Entropy of the five-colouring problem on a three-dimensional net with coordination 4

The infinite net has sites A, B and C in each cell (x,y,z). The bonds are A–B, A–B(0,−1,0), A–C, A–C(0,0,−1), B–C(1,0,0), B–C(1,0,−1) and their translates, where a bare letter means cell 0. Each site has one of the colours a, b, c, d, e, and δᵢⱼ is 1 for equal colours and 0 otherwise. The Boltzmann weight has a factor (1 − δᵢⱼ) for each bond. Z sums these weights on a box of N sites with free boundaries. Bound p = lim (ln Z)/N, the entropy per site.

Bounds are rounded outwards (lower ones down, upper ones up). Gaps and percentages come from the printed numbers.

Label sublattices by x mod 2, and give the states a, b, c, d, e independent probabilities (1/3, 1/3, 1/3, 0, 0) on A₀, B₁ and C₁; (0, 0, 0, 1/2, 1/2) on A₁, B₀ and C₀, which breaks no exclusion. No state has an entropy above p, so p ≥ 0.8958.

Order the sites by z, then y, then x, then letter, and write the weight as a product of one factor W per site, which depends on that site and on a few earlier ones, its shield. Summing over the last site turns its W into a number R(shield), and so on backwards, so each site multiplies Z by between min R and max R. Moving a positive factor from some sites in one W to their translates in another leaves p unchanged, and can make R more even. Each site is numbered 0, and its shield 1, 2, … is the first k of its list.
A: B(0,−1,0), C(0,0,−1), C(1,0,−1), B(−1,0,0), C(0,1,−1), C(1,−1,0), C(−1,0,0), C(1,1,−1)
B: A, C(1,0,−1), C(0,1,−1), C(1,1,−1), B(1,−1,0), C(2,−1,0), C(2,0,−1), C(0,2,−1)
C: A, B(−1,0,0), C(−1,0,0), C(1,−1,0), C(0,−1,0), B, C(−1,1,−1), C(−1,−1,0)
Shield states are listed up to permuting the colours. States that break an exclusion within the shield cannot occur, and are left out.

With nothing moved, only the sites that interact with site 0 matter.
A: W = (1 − δ₀₁)(1 − δ₀₂), so R(aa) = 4, R(ab) = 3.
B: W = (1 − δ₀₁)(1 − δ₀₂), so R(aa) = 4, R(ab) = 3.
C: W = (1 − δ₀₁)(1 − δ₀₂), so R(aa) = 4, R(ab) = 3.
Hence 3 × 3 × 3 ≤ e^(3p) ≤ 4 × 4 × 4, and 1.098 ≤ p ≤ 1.387.

At k = 3, move factors from 1,2 of A to 0,3 of B and 1,2 of B to 0,3 of A.
A: W = (1 − δ₀₁)(1 − δ₀₂) · (3/4)^(−δ₀₃ + δ₁₂), so R(aaa) = R(aba) = R(abb) = 4×3/4 = 3, R(aab) = 1 + 3×3/4 = 13/4, R(abc) = 4/3 + 2 = 10/3.
B: W = (1 − δ₀₁)(1 − δ₀₂) · (4/3)^(δ₀₃ − δ₁₂), so R(aaa) = R(aba) = R(abb) = 4×3/4 = 3, R(aab) = 1 + 3×3/4 = 13/4, R(abc) = 4/3 + 2 = 10/3.
C: W = (1 − δ₀₁)(1 − δ₀₂), so R(aaa) = R(aab) = 4, R(aba) = R(abb) = R(abc) = 3.
Hence 3 × 3 × 3 ≤ e^(3p) ≤ 10/3 × 10/3 × 4, and 1.098 ≤ p ≤ 1.265.

At k = 4, move factors from 1,2 of A to 0,3 of B; 1,2 of B to 0,3 of A and 1,2 of C to 0,4 of A.
A: With the exclusion already obeyed on 2–4, W = (1 − δ₀₁)(1 − δ₀₂) · (4/5)^δ₁₂ · (4/3)^(δ₀₃ + δ₀₄), so R(aaab) = 52/15, R(aabb) = 64/45 + 3×4/5 = 172/45, R(aabc) = 56/15, R(abaa) = R(abba) = 3, R(abac) = R(abbc) = R(abca) = 10/3, R(abcc) = 34/9, R(abcd) = 11/3.
B: W = (1 − δ₀₁)(1 − δ₀₂) · (5/4)^δ₀₃ · (3/4)^δ₁₂, so R(aaba) = R(aabb) = R(aabc) = 15/16 + 3×3/4 = 51/16, R(abca) = R(abcb) = R(abcc) = R(abcd) = 5/4 + 2 = 13/4, and otherwise R = 3.
C: W = (1 − δ₀₁)(1 − δ₀₂) · (3/4)^δ₁₂, and R = 4×3/4 = 3 always.
Hence 3 × 3 × 3 ≤ e^(3p) ≤ 172/45 × 13/4 × 3, and 1.098 ≤ p ≤ 1.207.

At k = 5, move factors from 1,2 of A to 0,3 of B; 1,4 of A to 5,0 of B; 1,2 of B to 0,3 of A and 1,2 of C to 0,4 of A.
A: With the exclusion already obeyed on 2–4, W = (1 − δ₀₁)(1 − δ₀₂) · (11/14)^δ₁₂ · (10/9)^δ₁₄ · (13/10)^δ₀₃ · (4/3)^δ₀₄. The 37 sums run from R(abaaa) = 3×10/9 = 10/3 to R(abcca) = 26/15 + 2 = 56/15.
B: W = (1 − δ₀₁)(1 − δ₀₂) · (14/11)^δ₀₃ · (9/10)^δ₀₅ · (10/13)^δ₁₂. The 52 sums run from R(abaac) = 9/10 + 2 = 29/10 to R(aabaa) = 140/143 + 3×10/13 = 470/143.
C: W = (1 − δ₀₁)(1 − δ₀₂) · (3/4)^δ₁₂, and R = 4×3/4 = 3 always.
Hence 10/3 × 29/10 × 3 ≤ e^(3p) ≤ 56/15 × 470/143 × 3, and 1.122 ≤ p ≤ 1.202.

Next, arbitrary moved factors are optimized for each side separately, the lower one by a local search. The upper bound is then the Markov entropy decomposition, which replaces the entropy per site by that of a site given its shield. Gaps are relative to Δ ≈ 1.17, the midpoint of the best bounds.
k | shield states | p ≥ | p ≤ | gap/Δ | time
2 | 6 | 1.098 | 1.387 | 25% | 0.07 s
3 | 15 | 1.098 | 1.259 | 14% | 0.09 s
4 | 40 | 1.114 | 1.201 | 7.4% | 0.1 s
5 | 141 | 1.151 | 1.199 | 4.1% | 0.2 s
6 | 413 | 1.152 | 1.195 | 3.7% | 0.3 s
7 | 1,809 | 1.155 | 1.188 | 2.8% | 0.8 s
8 | 8,317 | 1.155 | 1.182 | 2.3% | 4 s

Adding B(−1,0,0) for A, C(1,1,−1) for B and C(1,−1,0) for C at k = 4 divides the gap by 1.9, while adding C(1,−1,0) for A, C(2,−1,0) for B and B for C at k = 6 removes 10% of it. The Bethe approximation, 1.1632, is not excluded by the bounds. At k = 6, the upper bound is 1.387 with nothing moved, no better with one-site factors, 1.197 with pairs and 1.195 with triples, as with all factors.